Anticommuting sets for an Ising–XXZ model on a graph of seven sites and twelve bonds

Each site has a spin ½ with Pauli matrices X, Y, Z, and a string is a product of these. Enclose the lowest eigenvalue E₀ of
  (a) H = Z₁Z₂ + Z₁Z₃ + Z₁Z₄ + Z₂Z₃ + Z₂Z₄ + Z₂Z₅ − Z₃Z₅ − Z₃Z₆ − Z₄Z₅ − Z₄Z₆ + Z₅Z₇ + Z₆Z₇ + 2X₆X₇ + 2Y₆Y₇ + 2X₂X₄ + 2Y₂Y₄
  (b) H = 2Z₁Z₂ + Z₁Z₃ + Z₁Z₄ + 2Z₂Z₃ + 2Z₂Z₄ + Z₂Z₅ + 3Z₃Z₅ + 3Z₃Z₆ + 3Z₄Z₅ + 3Z₄Z₆ + Z₅Z₇ + Z₆Z₇ + X₁X₄ + Y₁Y₄ + 4X₃X₆ + 4Y₃Y₆

Bounds are rounded outwards (lower ones down, upper ones up). Percentages come from the rounded numbers as printed.

(a) Giving each term its own lowest eigenvalue, E₀ ≥ −20. These terms anticommute:
  Z₁Z₂ with X₂X₄, Y₂Y₄
  Z₁Z₄ with X₂X₄, Y₂Y₄
  Z₂Z₃ with X₂X₄, Y₂Y₄
  Z₂Z₅ with X₂X₄, Y₂Y₄
  Z₃Z₆ with X₆X₇, Y₆Y₇
  Z₄Z₅ with X₂X₄, Y₂Y₄
  Z₄Z₆ with X₆X₇, Y₆Y₇, X₂X₄, Y₂Y₄
  Z₅Z₇ with X₆X₇, Y₆Y₇
A sum Σ aP of mutually anticommuting strings squares to Σ a², so it is at least −√(Σ a²). Splitting the terms into such groups,
  2X₂X₄ + Z₁Z₄ ≥ −√(4 + 1) = −√5
  2Y₂Y₄ − Z₄Z₅ ≥ −√(4 + 1) = −√5
  −Z₄Z₆ + 2X₆X₇ ≥ −√(1 + 4) = −√5
  Z₅Z₇ + 2Y₆Y₇ ≥ −√(1 + 4) = −√5
  Z₁Z₂ + Z₁Z₃ + Z₂Z₃ + Z₂Z₄ + Z₂Z₅ − Z₃Z₅ − Z₃Z₆ + Z₆Z₇ ≥ −8 (term by term)
and E₀ ≥ −8 − 4√5 ≥ −16.9443.

Putting a = ⟨P⟩ gives Σ⟨P⟩² ≤ 1 on any such set. These inequalities can be added with weights, even where the sets overlap. The weighted sets
  3 × {Z₁Z₃}
  4 × {Z₁Z₂, X₂X₄}
  2 × {Z₂Z₃, X₂X₄}
  4 × {Z₁Z₄, X₂X₄}
  3 × {Z₂Z₄}
  2 × {Z₂Z₃, Y₂Y₄}
  4 × {Z₂Z₅, Y₂Y₄}
  3 × {Z₃Z₅}
  4 × {Z₄Z₅, Y₂Y₄}
  3 × {Z₃Z₆, X₆X₇}
  5 × {Z₄Z₆, X₆X₇}
  3 × {Z₆Z₇}
  3 × {Z₃Z₆, Y₆Y₇}
  5 × {Z₅Z₇, Y₆Y₇}
add up to 4⟨Z₁Z₂⟩² + 3⟨Z₁Z₃⟩² + 4⟨Z₁Z₄⟩² + 4⟨Z₂Z₃⟩² + 3⟨Z₂Z₄⟩² + 4⟨Z₂Z₅⟩² + 3⟨Z₃Z₅⟩² + 6⟨Z₃Z₆⟩² + 4⟨Z₄Z₅⟩² + 5⟨Z₄Z₆⟩² + 5⟨Z₅Z₇⟩² + 3⟨Z₆Z₇⟩² + 8⟨X₆X₇⟩² + 8⟨Y₆Y₇⟩² + 10⟨X₂X₄⟩² + 10⟨Y₂Y₄⟩² ≤ 48. By Cauchy–Schwarz, with each squared coupling divided by its coefficient in that sum,
  ⟨H⟩² ≤ 48·(1/4 + 1/3 + 1/4 + 1/4 + 1/3 + 1/4 + 1/3 + 1/6 + 1/4 + 1/5 + 1/5 + 1/3 + 4/8 + 4/8 + 4/10 + 4/10) = 1188/5,
so E₀ ≥ −15.4143.

For an upper bound, take these blocks side by side (unnormalized, with Z = 1 on ↑):
  |↓↑⟩ on sites 1 and 3, with ⟨Z₁⟩ = ⟨Z₁Z₃⟩ = −1, ⟨Z₃⟩ = 1
  |↑↓↑⟩ − 2|↓↑↑⟩ on sites 2, 4 and 5, with ⟨Z₂⟩ = ⟨Z₂Z₅⟩ = −3/5, ⟨Z₄⟩ = ⟨Z₄Z₅⟩ = 3/5, ⟨Z₅⟩ = 1, ⟨X₂X₄⟩ = ⟨Y₂Y₄⟩ = −4/5, ⟨Z₂Z₄⟩ = −1
  2|↑↓⟩ − |↓↑⟩ on sites 6 and 7, with ⟨Z₆⟩ = 3/5, ⟨Z₇⟩ = −3/5, ⟨X₆X₇⟩ = ⟨Y₆Y₇⟩ = −4/5, ⟨Z₆Z₇⟩ = −1
A term's mean is the product of its parts' means in the blocks. This gives ⟨H⟩ = (−1)·(−3/5) − 1 + (−1)·(3/5) − 3/5 − 1 − 3/5 − 1 − 3/5 − 3/5 − (3/5)·(3/5) − 3/5 − 1 + 2·(−4/5) + 2·(−4/5) + 2·(−4/5) + 2·(−4/5) = −13.76.

Hence −15.4143 ≤ E₀ ≤ −13.76, a gap of 12% of the trial energy's depth below the spectrum's mean (at 0). Numerically (uncertified) E₀ ≈ −13.8096, so the lower bound has 97% of the slack.

(b) Term by term, E₀ ≥ −33. These terms anticommute:
  Z₁Z₂ with X₁X₄, Y₁Y₄
  Z₁Z₃ with X₁X₄, Y₁Y₄, X₃X₆, Y₃Y₆
  Z₂Z₃ with X₃X₆, Y₃Y₆
  Z₂Z₄ with X₁X₄, Y₁Y₄
  Z₃Z₅ with X₃X₆, Y₃Y₆
  Z₄Z₅ with X₁X₄, Y₁Y₄
  Z₄Z₆ with X₁X₄, Y₁Y₄, X₃X₆, Y₃Y₆
  Z₆Z₇ with X₃X₆, Y₃Y₆
Grouping the terms,
  X₁X₄ + 2Z₂Z₄ ≥ −√(1 + 4) = −√5
  Y₁Y₄ + 3Z₄Z₅ ≥ −√(1 + 9) = −√10
  3Z₃Z₅ + 4X₃X₆ ≥ −√(9 + 16) = −5
  3Z₄Z₆ + 4Y₃Y₆ ≥ −√(9 + 16) = −5
  2Z₁Z₂ + Z₁Z₃ + 2Z₂Z₃ + Z₁Z₄ + Z₂Z₅ + 3Z₃Z₆ + Z₅Z₇ + Z₆Z₇ ≥ −12 (term by term)
and E₀ ≥ −22 − √5 − √10 ≥ −27.3984.

The weighted sets
  4 × {Z₁Z₂, X₁X₄}
  2 × {Z₁Z₄}
  3 × {Z₂Z₄, X₁X₄}
  1 × {Z₂Z₄, Y₁Y₄}
  2 × {Z₂Z₅}
  6 × {Z₄Z₅, Y₁Y₄}
  3 × {Z₁Z₃, X₃X₆}
  5 × {Z₂Z₃, X₃X₆}
  5 × {Z₃Z₅, X₃X₆}
  6 × {Z₃Z₆}
  3 × {Z₃Z₅, Y₃Y₆}
  8 × {Z₄Z₆, Y₃Y₆}
  2 × {Z₅Z₇}
  3 × {Z₆Z₇, Y₃Y₆}
add up to 4⟨Z₁Z₂⟩² + 3⟨Z₁Z₃⟩² + 2⟨Z₁Z₄⟩² + 5⟨Z₂Z₃⟩² + 4⟨Z₂Z₄⟩² + 2⟨Z₂Z₅⟩² + 8⟨Z₃Z₅⟩² + 6⟨Z₃Z₆⟩² + 6⟨Z₄Z₅⟩² + 8⟨Z₄Z₆⟩² + 2⟨Z₅Z₇⟩² + 3⟨Z₆Z₇⟩² + 7⟨X₁X₄⟩² + 7⟨Y₁Y₄⟩² + 13⟨X₃X₆⟩² + 14⟨Y₃Y₆⟩² ≤ 53. By Cauchy–Schwarz,
  ⟨H⟩² ≤ 53·(4/4 + 1/3 + 1/2 + 4/5 + 4/4 + 1/2 + 9/8 + 9/6 + 9/6 + 9/8 + 1/2 + 1/3 + 1/7 + 1/7 + 16/13 + 16/14) = 3726059/5460,
so E₀ ≥ −26.1234.

For an upper bound, take these blocks side by side:
  |↑↓↑⟩ on sites 1, 2 and 4, with ⟨Z₁⟩ = ⟨Z₄⟩ = ⟨Z₁Z₄⟩ = 1, ⟨Z₂⟩ = ⟨Z₁Z₂⟩ = ⟨Z₂Z₄⟩ = −1, ⟨X₁X₄⟩ = ⟨Y₁Y₄⟩ = 0
  5|↑↓↓⟩ − 2|↓↓↑⟩ on sites 3, 5 and 6, with ⟨Z₃⟩ = 21/29, ⟨Z₅⟩ = ⟨Z₃Z₆⟩ = −1, ⟨Z₆⟩ = ⟨Z₃Z₅⟩ = −21/29, ⟨X₃X₆⟩ = ⟨Y₃Y₆⟩ = −20/29
  |↑⟩ on site 7, with ⟨Z₇⟩ = 1
This gives ⟨H⟩ = 2·(−1) + 21/29 + 1 + 2·(−1)·(21/29) + 2·(−1) + (−1)·(−1) + 3·(−21/29) + 3·(−1) + 3·(−1) + 3·(−21/29) − 1 − 21/29 + 4·(−20/29) + 4·(−20/29) = −589/29 ≤ −20.3103.

Hence −26.1234 ≤ E₀ ≤ −20.3103, a gap of 29% of the trial energy's depth below the spectrum's mean (at 0). Numerically E₀ ≈ −20.3137, so the lower bound has over 99% of the slack.